Order of two Bloch levels at k = (0, 1, 0) in a base-centred monoclinic lattice with space group Cm

A particle in the infinite continuum has H = −∇² + V, with

V = C₁ + 0.5 C₂ − 0.4 C₃
C₁ = cos x cos y
C₂ = sin z
C₃ = sin 2x

The coordinates are the phases bᵢ·r of the conventional cell's reciprocal basis, so ∇² = ∂x² + 0.5∂x∂z + 0.75∂y² + 2∂z², with energies in units of ħ²b₁²/2m. Reciprocal vectors G = (h, j, l) have integer entries with h + j even, and |G|² = h² + 0.5hl + 0.75j² + 2l².

At Bloch vector k = (0, 1, 0), sector A is odd under (x, y, z) → (x, −y, z). Sector B is even under (x, −y, z). Bound their lowest levels, E_A and E_B, and Δ = E_B − E_A.

Bounds are rounded outwards (lower ones down, upper ones up). Percentages and bounds on Δ come from the printed numbers.

Term by term V ≥ −(1×1 + 0.5×1 + 0.4×1) = −1.9, and subdividing the cell proves V ≥ v = −1.72.

Sector A has symmetrized waves of kinetic energy 0.75, 2.75, 2.75, …, of which nine are needed.

function | kinetic energy t | mean square
f₁ = sin y | 0.75 | 1/2
f₂ = sin y sin z | 2.75 | 1/4
f₃ = cos x sin 2y | 4 | 1/4
f₄ = sin 2x sin y | 4.75 | 1/4
f₅ = sin(x − z) sin 2y | 5.5 | 1/4
f₆ = cos(2x − z) sin y | 5.75 | 1/4
f₇ = sin(x + z) sin 2y | 6.5 | 1/4
f₈ = cos(2x + z) sin y | 7.75 | 1/4
f₉ = sin y cos 2z | 8.75 | 1/4

C₁f₁ = (1/2) f₃
C₂f₁ = f₂
C₃f₁ = f₄
Vf₁ = 0.5 f₂ + 0.5 f₃ − 0.4 f₄
C₁f₂ = −(1/4) f₅ + (1/4) f₇
C₂f₂ = (1/2) f₁ − (1/2) f₉
C₃f₂ = (1/2) f₆ − (1/2) f₈
Vf₂ = 0.25 f₁ − 0.25 f₅ − 0.2 f₆ + 0.25 f₇ + 0.2 f₈ − 0.25 f₉

So f₁ has energy θ = 0.75, and squared couplings (after normalization) w₂ = 0.5²/2 = 0.125, w₃ = 0.5²/2 = 0.125 and w₄ = 0.4²/2 = 0.08. Orthogonal to f₁ and f₂, H ≥ t + v ≥ 2.75 − 1.72 = 1.03. So E = 0.584 is a lower bound if the Schur complement of H − E on f₁ and f₂ is nonnegative. Each other function lowers that by at most the product of its couplings over t + v − E, which leaves 1/2 × [[a, b], [b, c]], with
a = 0.166 − 0.125/1.696 − 0.08/2.446 ≥ 0.0595
c = 1.083 − 0.03125/3.196 − 0.02/3.446 − 0.03125/4.196 − 0.02/5.446 − 0.03125/6.446 ≥ 1.0514
b = 0.25
As a > 0 and ac ≥ b², E_A ≥ 0.584. From above, f₁ + u f₂ has energy (0.75 + 0.5 u + 1.375 u²)/(1 + 0.5 u²), and u = −0.24 gives E_A ≤ 0.690.

Sector B starts at t = 0.75, 1, 1, …, of which ten are needed.

function | t | mean square
g₁ = cos y | 0.75 | 1/2
g₂ = cos x | 1 | 1/2
g₃ = sin x | 1 | 1/2
g₄ = sin(x − z) | 2.5 | 1/2
g₅ = cos y sin z | 2.75 | 1/4
g₆ = sin(x + z) | 3.5 | 1/2
g₇ = cos x cos 2y | 4 | 1/4
g₈ = cos 2x cos y | 4.75 | 1/4
g₉ = sin 2x cos y | 4.75 | 1/4
g₁₀ = sin 3x | 9 | 1/2

C₁g₁ = (1/2) g₂ + (1/2) g₇
C₂g₁ = g₅
C₃g₁ = g₉
Vg₁ = 0.5 g₂ + 0.5 g₅ + 0.5 g₇ − 0.4 g₉
C₁g₂ = (1/2) g₁ + (1/2) g₈
C₂g₂ = −(1/2) g₄ + (1/2) g₆
C₃g₂ = (1/2) g₃ + (1/2) g₁₀
Vg₂ = 0.5 g₁ − 0.2 g₃ − 0.25 g₄ + 0.25 g₆ + 0.5 g₈ − 0.2 g₁₀

Here θ = 0.75, and w₂ = 0.5² = 0.25, w₅ = 0.5²/2 = 0.125, w₇ = 0.5²/2 = 0.125 and w₉ = 0.4²/2 = 0.08. Keeping g₁ and g₂, with E = −0.75 below 1 − 1.72:
a = 1.5 − 0.125/1.78 − 0.125/3.03 − 0.08/3.78 ≥ 1.367
c = 1.75 − 0.04/0.03 − 0.0625/1.53 − 0.0625/2.53 − 0.125/3.78 − 0.04/8.03 ≥ 0.313
b = 0.5
As a > 0 and ac ≥ b², E_B ≥ −0.75. From above, g₁ + u g₂ has energy (0.75 + u + u²)/(1 + u²), and u = −0.78 gives E_B ≤ 0.36.

So far −1.44 ≤ Δ ≤ −0.224, which already puts B lower. Now let P project on a sector's n functions of least kinetic energy, listed above or not. Ritz's upper bound ignores the rest. Schur's lower bound keeps the couplings to them, but lowers V to −1.72 among them. Aronszajn's lowers W = V + 1.72 ≥ 0 to WP(PWP)⁻¹PW, and also bounds the second level, which Temple's inequality needs.

sector | n | Ritz (upper) | Schur | Aronszajn | Temple | (upper − best lower)/splitting | time
A | 1 | 0.75 | 0.43 | 0.47 | −0.43 | 68% | 2 ms
A | 3 | 0.690 | 0.584 | 0.590 | 0.559 | 24% | 2 ms
A | 7 | 0.6338 | 0.6290 | 0.6294 | 0.6240 | 1.1% | 2 ms
A | 16 | 0.63094 | 0.63038 | 0.63038 | 0.62880 | 0.14% | 3 ms
A | 36 | 0.630493 | 0.630474 | 0.630474 | 0.630368 | 0.0046% | 4 ms
A | 85 | 0.63047654 | 0.63047649 | 0.63047649 | 0.63047605 | 1.2×10⁻⁵% | 11 ms
B | 1 | 0.75 | −0.89 | −0.75 | no bound | 366% | 4 ms
B | 3 | 0.34 | 0.12 | 0.14 | −0.90 | 49% | 4 ms
B | 7 | 0.289 | 0.177 | 0.190 | −0.189 | 24% | 3 ms
B | 17 | 0.2247 | 0.2198 | 0.2200 | 0.1757 | 1.1% | 4 ms
B | 38 | 0.22090 | 0.22071 | 0.22071 | 0.21777 | 0.046% | 7 ms
B | 85 | 0.2207351 | 0.2207340 | 0.2207340 | 0.2207014 | 0.00027% | 14 ms

Hence −0.40974254 ≤ Δ ≤ −0.40974139, and B is lower. Among all the levels at this k (uncertified), E_A is band 2 and E_B is band 1.

First-order perturbation theory gives Δ = 0, missing the splitting. Second order gives 0.75 − 0.125/2 − 0.125/3.25 − 0.08/4 ≈ 0.62904 for A, which is provably too low, by about 0.35% of |Δ|. For B it gives 0.75 − 0.25/0.25 − 0.125/2 − 0.125/3.25 − 0.08/4 ≈ −0.37096, which is provably too low, by about 144% of |Δ|.

Against E_B ≈ 0.2207, at n = 7 the Ritz value, 0.2882, is 0.0675 too high and the Schur bound, 0.1778, is 0.0429 too low. The omitted part of the state has mean kinetic energy 4.3 and mean potential −0.3 (uncertified), where the bound assumes −1.72. Giving every omitted function the least of their kinetic energies, 3.5, makes the Schur bound 0.1257, which multiplies its error by 2.2. Using the floor −1.9 instead makes the Schur bound 0.1682, which multiplies its error by 1.2.